Spectral gap of a quantum graph with 13 vertices and 17 wires

The wires are AD, AF, BC, CF, DG, DH, FH, FI of length 1; AB, AE, BI, CJ, DE, EG, GK, HL, IM of length 2. The Hamiltonian is −d²/dx², with ψ continuous and outgoing slopes that add up to zero at each vertex, so λ₁ = 0. Bound the gap λ₂. How far does it fall when a wire is cut at its midpoint?

Bounds are rounded outwards (lower ones down, upper ones up). Percentages and ratios come from the printed bounds.

Cutting CJ, GK, HL or IM disconnects the graph, so rearrangement compares it only with an interval of the same length 26 (Nicaise): λ₂ ≥ π²/676 ≥ 0.0146.

From above, take ψ linear on each wire, with A = 1, B = −6, C = −6, D = 4, E = 6, F = −3, G = 8, H = 1, I = −7, J = −9, K = 12, L = 1, M = −10.

wire | ℓ | ∫ψ′² | ∫ψ | ∫ψ²
AB | 2 | 49/2 | −5 | 62/3
AD | 1 | 9 | 5/2 | 7
AE | 2 | 25/2 | 7 | 86/3
AF | 1 | 16 | −1 | 7/3
BC | 1 | 0 | −6 | 36
BI | 2 | 1/2 | −13 | 254/3
CF | 1 | 9 | −9/2 | 21
CJ | 2 | 9/2 | −15 | 114
DE | 2 | 2 | 10 | 152/3
DG | 1 | 16 | 6 | 112/3
DH | 1 | 9 | 5/2 | 7
EG | 2 | 2 | 14 | 296/3
FH | 1 | 16 | −1 | 7/3
FI | 1 | 16 | −5 | 79/3
GK | 2 | 8 | 20 | 608/3
HL | 2 | 0 | 2 | 2
IM | 2 | 9/2 | −17 | 146
all | 26 | 299/2 | −7/2 | 2662/3

With its mean removed, λ₂ ≤ (299/2)/(2662/3 − (−7/2)²/26) = 46644/276701 ≤ 0.1686.

On all such functions, ∫ψ′² − 0.15∫ψ² has the diagonal (2.7, 1.75, 2.3, 3.25, 1.2, 3.8, 1.75, 2.3, 1.75, 0.4, 0.4, 0.4, 0.4) and the off-diagonals −1.025 for ℓ = 1 and −0.55 for ℓ = 2. Of its pivots 2.70, 1.64, 1.66, 2.82, 0.863, 2.29, 0.427, −1.23, 3.22, 0.338, 0.204, 0.313, 0.112, one is negative, so these functions' gap exceeds 0.15. The rest of a general ψ vanishes at the vertices, adds its energy without a cross term, and costs at least π²/4. By Cauchy–Schwarz, 1/λ₂ ≤ 1/0.15 + 4/π², so λ₂ ≥ 0.1414. Dividing the wires into equal elements, the same two arguments give:

length | nodes | lower | upper | width/upper | time
1 | 22 | 0.1584 | 0.1610 | 1.6% | 2 ms
1/2 | 48 | 0.15876 | 0.15941 | 0.41% | 3 ms
1/4 | 100 | 0.15885 | 0.15902 | 0.11% | 7 ms
1/8 | 204 | 0.158873 | 0.158914 | 0.026% | 20 ms

On a wire of length ℓ, a solution of energy k² is fixed by its end values, which allows an exact count. The number of levels below k² is Σ⌊kℓ/π⌋ plus the number of negative Gaussian pivots of the vertex matrix with diagonal Σ cot kℓ and off-diagonals −1/sin kℓ.

Here every kℓ is below π, so only the pivots count.

k | pivots, A to M | count
0.39859 | 6.70, 4.04, 4.08, 7.01, 2.04, 5.53, 0.697, −8.14, 5.88, 0.725, 0.372, 0.723, 0.00017 | 1
0.3986 | 6.70, 4.04, 4.08, 7.01, 2.04, 5.53, 0.697, −8.15, 5.88, 0.725, 0.372, 0.723, −4.0×10⁻⁵ | 2

The count alone gives 0.1588739 ≤ λ₂ ≤ 0.1588820, and its lower bound is 11 times the first one.

A cut only removes a constraint, so it cannot raise λ₂. The same count is repeated for each wire that lies on a loop.

cut | trial ψ at its vertices | new λ₂ ≥ | new λ₂ ≤ | change of midpoint
AB | 1, −6 | 0.12102 | 0.12103 | −24%
AE | 1, 6 | 0.12453 | 0.12454 | −22%
AF | 1, −3 | 0.12608 | 0.12609 | −21%
DG | 4, 8 | 0.091313 | 0.091314 | −43%
FH | −3, 1 | 0.10369 | 0.10370 | −35%
FI | −3, −7 | 0.094989 | 0.094990 | −40%
AD | 1, 4 | 0.12712 | 0.12713 | −20%
CF | −6, −3 | 0.11790 | 0.11791 | −26%
DH | 4, 1 | 0.10916 | 0.10917 | −31%
DE | 4, 6 | 0.15360 | 0.15361 | −3.3%
EG | 6, 8 | 0.15075 | 0.15076 | −5.1%
BI | −6, −7 | 0.15558 | 0.15559 | −2.1%
BC | −6, −6 | 0.15755 | 0.15756 | −0.83%

Among these, the largest fall is 43%, for DG.